Magnetization steps of spins 3/2 on a pair of butterflies sharing a wing tip

All 7 sites have spin s = 3/2. H = Σ J Sᵢ·Sⱼ over 10 bonds:
J = 4 on 1–2, 5–6
J = 1 on 1–3, 1–4, 2–3, 2–4, 4–5, 4–6, 5–7, 6–7
Bound the lowest energy E(S) of each total spin. With M the total Sᶻ, which M are provably the ground state's in H − hM?

Bounds on E(S) are rounded outwards (lower ones down, upper ones up). Gaps, steps and percentages come from the printed numbers.

The polarized state has E(21/2) = 2×9 + 8×2.25 = 36. A magnon Σ uᵢS⁻ᵢ lowers this by ε if εuᵢ = Σⱼ J sⱼ(uᵢ − uⱼ). Here Σⱼ J sⱼ is 9 on {1,2,5,6}, 3 on {3,7} and 6 on {4}, which leads to ε(ε − 15)²(ε² − 6ε + 9/2)(ε² − 12ε + 63/2) = 0. The largest ε is 15 (2-fold). With each spin split into 2s spins 1/2, magnons are bosons whose hard cores and SᶻSᶻ repulsion (J > 0) only raise the energy, so E(21/2 − k) ≥ 36 − 15k, and ε is the saturation field. A mode with this ε has u = 1 on {1} and −1 on {2}, and 0 elsewhere. Another lives on {5,6}. No bond joins these sets, so the bound is attained for k ≤ 2, and M jumps by at least 2 at h = 15.

For S = 9/2, split H − 3M into solvable pieces, whose minima add up to a lower bound. S(A) sums the spins on the sites A, and a ⊗ b → c gives the sizes of two spins and of their sum. M′ is a piece's own M:
  2 S₁·S₂ is least at 3/2 ⊗ 3/2 → 0: 2×(−3.75) = −7.5; likewise S₅·S₆
  0.5 S(1,2,3)² − 1.5M′ is least at spin 1/2: 0.5×0.75 − 1.5×(1/2) = −0.375; likewise S(5,6,7)²
  0.5 S(1,2,4)² − 1.5M′ is least at spin 1/2: 0.5×0.75 − 1.5×(1/2) = −0.375; likewise S(4,5,6)²
Bonds in several pieces get their full J: 2 + 2×1 = 4 on 1–2 (and bonds equivalent by symmetry). The pieces' fields total 2×1.5 = 3 on 1, 2, 4, 5, 6; 1.5 on 3, 7. The field missing on single spins costs at most 2×1.5×(3/2) = 4.5. Subtract the squares' s(s+1) terms, 22.5. The sum is −2×7.5 − 2×0.375 − 2×0.375 − 4.5 − 22.5 = −43.5, so at M = S, E(S) ≥ −43.5 + 3S.

A moment bound minimizes ⟨H⟩ requiring only ⟨O†O⟩ ≥ 0 for spin polynomials O of a given degree (at degree 3, scalars and vectors on connected sites), and that S² acts as S(S+1) in the moments used. From degree 2 it also uses two facts about a sector's lowest state: ⟨[H, Sᵢ·Sⱼ×Sₖ]⟩ = 0, and ⟨[O, [H, O]]⟩ ≥ 0 for O = Σ c Sᵢ·Sⱼ. At S = 9/2 the sizes are 7 (<0.1 s), 61 (<0.1 s) and 182 (0.1 s) moments. Certified bounds on E(S), with the pieces retuned for each S:
S | multiplets | magnons ≥ | pieces ≥ | degree 1 ≥ | degree 2 ≥ | degree 3 ≥ | trial ≤
19/2 | 6 | 21.000 | 21.000 | 3.637 | 19.999 | 20.999 | 21.000
17/2 | 21 | 6.000 | 6.000 | −7.607 | 5.999 | 5.999 | 6.000
15/2 | 56 | −9.000 | −5.000 | −16.847 | −6.001 | −6.001 | −4.999
13/2 | 119 | −24.000 | −16.000 | −24.084 | −16.001 | −16.001 | −15.999
11/2 | 210 | −39.000 | −23.000 | −29.315 | −24.000 | −23.956 | −22.999
9/2 | 315 | −54.000 | −30.000 | −32.536 | −30.001 | −30.001 | −29.999
7/2 | 400 | −69.000 | −33.000 | −33.741 | −31.009 | −30.866 | −29.999
5/2 | 426 | −84.000 | −36.000 | −33.264 | −30.845 | −30.719 | −29.999
3/2 | 364 | −99.000 | −36.000 | −32.605 | −30.660 | −30.564 | −29.999
1/2 | 210 | −114.000 | −36.000 | −31.914 | −30.333 | −30.273 | −29.999

Relative to the spectrum's width, about 36 + 29.999 = 65.999, the worst gaps to the trial energies are 127% for magnons (at S = 1/2), 9.1% for pieces (at S = 1/2), 26% for degree 1 (at S = 19/2), 1.5% for degree 2 (at S = 7/2) and 1.5% for degree 3 (at S = 15/2).

M = S is lowest wherever its trial energy − hS is below the lower bound − hS′ of every other spin S′. That proves these steps below saturation:
  M = 9/2 between h = −29.999 + 30.866 = 0.867 and −23 + 29.999 = 6.999
  M = 13/2 between h = −15.999 + 23 = 7.001 and −5 + 15.999 = 10.999
  M = 17/2 between h = 6 + 5 = 11 and 21 − 6 = 15
The widest of these, at 3/7 of the full M, spans 41% of the saturation field. The table leaves M = 1/2, 3/2, 5/2, 7/2, 11/2 and 15/2 undecided.